Three-index conditions on a few orbitals: HBeSiH₂, (5e, 7o)

The model geometry is planar C2v, with these bond lengths in Å: Be–Si 2.12; Be–H1 1.34; Si–H2, Si–H3 1.49. Angles: Si–Be–H1 180°, H2–Si–Be 125°. H is the Coulomb Hamiltonian of 5 electrons in the 7 natural orbitals of a ²B₁ CASSCF/cc-pVDZ solution, with 8 inner orbitals (5 a₁, 1 b₁, 2 b₂) kept full. This finite model is defined by its integrals in double precision, and its lower bounds say nothing about the continuum.

Orbitals (C2v labels; main atomic weights; outer means beyond the valence shells):
1 (a₁): σ(Be–Si, Be–H1); H1 1s 44%, Be 2s 39%
2 (a₁): σ(Be–Si, Be–H1); Si 3p 37%, H1 1s 26%, Si 3s 19%
3 (b₁): Si 3pπ
4 (a₁): σ*(Be–Si, Be–H1); Be 2s 34%, Si 3s 16%, non-valence 29%
5 (a₁): σ*(Be–H1); Be 2p 54%, H1 1s 16%, non-valence 16%
6 (b₁), 7 (b₂): partly outer

The determinant Φ with occupations |2210000⟩ and unpaired spins up lies at −305.2549 hartree. E is H's lowest doublet eigenvalue, in millihartree (mEh) from there, and −E will be called the correlation energy. On which orbitals must T1 and T2′ be imposed to mend the DQG lower bound?

Energy bounds are rounded outwards (lower ones down, upper ones up). The gaps and percentages that follow come from the printed numbers.

⟨H⟩ is linear in the one- and two-electron density matrices (the moments), so its minimum under conditions that every state obeys is a lower bound, here certified in interval arithmetic. The minimizing moments are called the optimum. With annihilators a, occupations n = a†a and their total N, ⟨B†B⟩ ≥ 0 for any linear combination B of monomials aa (D), a†a† (Q) or a†a (G). For aaa (T1) or a†aa (T2), the three-electron terms cancel in ⟨B†B + BB†⟩ ≥ 0. T2′ is ⟨B†B + CC†⟩ ≥ 0, where C is of type a†aa and B adds single annihilators to it. With S_z = S = 1/2, the sum rules are ⟨X(N↑ − 3)⟩ = ⟨X(N↓ − 2)⟩ = ⟨XS₊⟩ = 0 for X = 1 or a†a.

Full CI (136 ²B₁ functions) gives a state Ψ with the leading weights |2210000⟩ 0.968, |1111100⟩ 0.0049, |2111000⟩ 0.0027, |0210002⟩ 0.0024, |2012000⟩ 0.0022, |2010200⟩ 0.0017 and occupations 1.974, 1.970, 0.999, 0.020, 0.017, 0.011, 0.009. Ψ proves E ≤ −36.3496 and is numerically exact, so a lower bound's gap to that is its own slack. DQG gives E ≥ −37.150 in 0.5 s, a gap of 0.8004 mEh, or 2.2% of the correlation energy.

Restricted to k orbitals, T1 and T2′ are matrices with one row for each operator, or C(2k,3) + 2k C(2k,2) + 2k rows. The DQG optimum, with (uncertified) occupations 1.974, 1.968, 0.999, 0.021, 0.017, 0.012, 0.009, violates them by over 10⁻⁵ on 9 of the 21 pairs, 26 of the 35 triples and 35 of the 35 quadruples of orbitals. An eigenvalue is the least value of a condition's mean square over B with coefficients of norm 1. Each line below adds the conditions on one of the most violated sets to DQG, or on all sets of a size at once, as separate matrices.
orbitals | rows | lowest eigenvalue | E ≥ | DQG gap closed
{1,2} | 32 | −0.00082 | −37.147 | 0.4%
{1,5} | 32 | −0.00070 | −37.149 | 0.1%
{1,2,7} | 116 | −0.0014 | −37.136 | 1.7%
{1,4,5} | 116 | −0.0013 | −37.123 | 3.4%
{1,2,5} | 116 | −0.0013 | −37.136 | 1.7%
{1,2,4,5} | 288 | −0.0046 | −36.955 | 24%
{1,2,3,6} | 288 | −0.0026 | −37.076 | 9.2%
{1,2,5,7} | 288 | −0.0021 | −37.117 | 4.1%
{1,2,4,7} | 288 | −0.0018 | −37.116 | 4.2%
all pairs | 672 | – | −37.143 | 0.9%
all triples | 4060 | – | −37.070 | 10%

Now grow the best of those quadruples, 1, 2 [σ(Be–Si, Be–H1)], 4 [σ*(Be–Si, Be–H1)] and 5 [σ*(Be–H1)], by adding each time the orbital that exposes the lowest eigenvalue. The DQG optimum violates T2′ on the set. For B = a†₁↓a₂↑a₁↑ (braces are anticommutators), {B†, B} = n₁↑(1−n₁↓)n₂↑ + (1−n₁↑)n₁↓(1−n₂↑) = n₁↓ − n₁↑n₁↓ + n₁↑n₂↑ − n₁↓n₂↑ has the mean 0.0013 in Ψ, but −0.0008 in that optimum. With 288 rows on {1,2,4,5} (1.0 s), E ≥ −36.955: 24% of the DQG gap is closed.

Adding orbital 3, 6 or 7 would expose an eigenvalue of −0.0011, −0.00088 or −0.0038, so 7 [partly outer] is next. The previous optimum violates T2′ on the enlarged set. For B = a†₇↑a₇↓a₄↑, {B†, B} = n₄↑(1−n₇↑)n₇↓ + (1−n₄↑)n₇↑(1−n₇↓) = n₇↑ − n₄↑n₇↑ + n₄↑n₇↓ − n₇↑n₇↓ has the rounded mean 0.00000 in Ψ, but −0.00016 in that optimum. With 580 rows on {1,2,4,5,7} (2.2 s), E ≥ −36.793: 45% of the DQG gap is closed.

Adding orbital 3 or 6 would expose an eigenvalue of −0.00091 or −0.00051, so 3 [Si 3pπ] is next. The previous optimum violates T1 on the enlarged set. Take B₁ = a₄↑a₃↑a₁↑, B₂ = a₅↑a₃↑a₂↑ and B₃ = a₄↑a₃↑a₂↑.
rounded mean of | Ψ | optimum
{B₁†, B₁} = n₁↑n₃↑n₄↑ + (1−n₁↑)(1−n₃↑)(1−n₄↑) = 1 − n₁↑ − n₃↑ − n₄↑ + n₁↑n₃↑ + n₁↑n₄↑ + n₃↑n₄↑ | 0.00389 | 0.00413
{B₂†, B₂} = n₂↑n₃↑n₅↑ + (1−n₂↑)(1−n₃↑)(1−n₅↑) | 0.00435 | 0.00391
{B₃†, B₃} = n₂↑n₃↑n₄↑ + (1−n₂↑)(1−n₃↑)(1−n₄↑) | 0.00441 | 0.00391
{B₁†, B₂} = [n₃↑ + (1−n₃↑)]a†₁↑a†₄↑a₅↑a₂↑ = a†₁↑a†₄↑a₅↑a₂↑ | −0.00291 | −0.00286
{B₁†, B₃} = [n₃↑n₄↑ − (1−n₃↑)(1−n₄↑)]a†₁↑a₂↑ = −(1 − n₃↑ − n₄↑)a†₁↑a₂↑ | −0.00014 | −0.00026
{B₂†, B₃} = [n₂↑n₃↑ − (1−n₂↑)(1−n₃↑)]a†₅↑a₄↑ = −(1 − n₂↑ − n₃↑)a†₅↑a₄↑ | 0.00316 | 0.00323
For B = 2B₁ + 3B₂ − 2B₃, the last column gives ⟨B†B + BB†⟩ = 4×0.00413 + 9×0.00391 + 4×0.00391 − 12×0.00286 + 8×0.00026 − 12×0.00323 = −0.00365, against 0.00063 in Ψ. With 1,024 rows on {1,2,3,4,5,7} (3.3 s), E ≥ −36.645: 63% of the DQG gap is closed.

Orbital 6 [partly outer] comes last. The previous optimum violates T1 on the enlarged set. Take B₁ = a₆↑a₃↑a₁↑ and B₂ = a₆↑a₃↑a₂↑.
rounded mean of | Ψ | optimum
{B₁†, B₁} = n₁↑n₃↑n₆↑ + (1−n₁↑)(1−n₃↑)(1−n₆↑) = 1 − n₁↑ − n₃↑ − n₆↑ + n₁↑n₃↑ + n₁↑n₆↑ + n₃↑n₆↑ | 0.00341 | 0.00293
{B₂†, B₂} = n₂↑n₃↑n₆↑ + (1−n₂↑)(1−n₃↑)(1−n₆↑) | 0.00160 | 0.00145
{B₁†, B₂} = [n₃↑n₆↑ − (1−n₃↑)(1−n₆↑)]a†₁↑a₂↑ = −(1 − n₃↑ − n₆↑)a†₁↑a₂↑ | 0.00233 | 0.00230
In the last column the cross term's size exceeds the Cauchy–Schwarz limit √(0.00293×0.00145) = 0.00206. For B = 2B₁ − 3B₂, ⟨B†B + BB†⟩ = 4×0.00293 + 9×0.00145 − 12×0.00230 = −0.00283, against 0.00008 in Ψ.
The previous optimum violates T2′ on the enlarged set. Take B₁ = a†₆↓a₄↑a₂↑, B₂ = a†₆↓a₅↑a₁↑, B₃ = a†₃↓a₆↑a₃↑ and B₄ = a†₆↓a₆↑a₃↑, with {B₁†, B₃} = {B₂†, B₃} = 0.
rounded mean of | Ψ | optimum
{B₁†, B₁} = n₂↑n₄↑(1−n₆↓) + (1−n₂↑)(1−n₄↑)n₆↓ = n₆↓ + n₂↑n₄↑ − n₂↑n₆↓ − n₄↑n₆↓ | 0.00798 | 0.00765
{B₂†, B₂} = n₁↑n₅↑(1−n₆↓) + (1−n₁↑)(1−n₅↑)n₆↓ | 0.00604 | 0.00620
{B₃†, B₃} = n₃↑(1−n₃↓)n₆↑ + (1−n₃↑)n₃↓(1−n₆↑) | 0.00554 | 0.00524
{B₄†, B₄} = n₃↑n₆↑(1−n₆↓) + (1−n₃↑)(1−n₆↑)n₆↓ | 0.00268 | 0.00249
{B₁†, B₂} = [(1−n₆↓) + n₆↓]a†₂↑a†₄↑a₅↑a₁↑ = a†₂↑a†₄↑a₅↑a₁↑ | −0.00415 | −0.00410
{B₁†, B₄} = [(1−n₆↓) + n₆↓]a†₂↑a†₄↑a₆↑a₃↑ = a†₂↑a†₄↑a₆↑a₃↑ | 0.00228 | 0.00236
{B₂†, B₄} = [(1−n₆↓) + n₆↓]a†₁↑a†₅↑a₆↑a₃↑ = a†₁↑a†₅↑a₆↑a₃↑ | 0.00101 | 0.00117
{B₃†, B₄} = −[n₃↑n₆↑ − (1−n₃↑)(1−n₆↑)]a†₆↓a₃↓ = (1 − n₃↑ − n₆↑)a†₆↓a₃↓ | −0.00193 | −0.00177
For B = 2B₁ + 2B₂ − B₃ − 3B₄, the last column gives ⟨B†B + BB†⟩ = 4×0.00765 + 4×0.00620 + 0.00524 + 9×0.00249 − 8×0.00410 − 12×0.00236 − 12×0.00117 − 6×0.00177 = −0.00273, against 0.00148 in Ψ. With 1,652 rows on {1,2,3,4,5,6,7} (8.5 s), E ≥ −36.3548: 99.4% of the DQG gap is closed, and 0.0052 mEh (0.014% of the correlation energy) is left.

Leaving one orbital out loses part of the full gain, from DQG to T1 and T2′ on all orbitals:
orbital | occupation in Ψ | E ≥ | share of the full gain lost
1 [σ(Be–Si, Be–H1)] | 1.974 | −36.939 | 73%
2 [σ(Be–Si, Be–H1)] | 1.970 | −36.946 | 74%
3 [Si 3pπ] | 0.999 | −36.702 | 44%
4 [σ*(Be–Si, Be–H1)] | 0.020 | −36.979 | 78%
5 [σ*(Be–H1)] | 0.017 | −36.953 | 75%
6 [partly outer] | 0.011 | −36.645 | 36%
7 [partly outer] | 0.009 | −36.4022 | 6.0%

So 6 of the 7 orbitals, with 62% of the rows, bring 64% of what all 7 gain.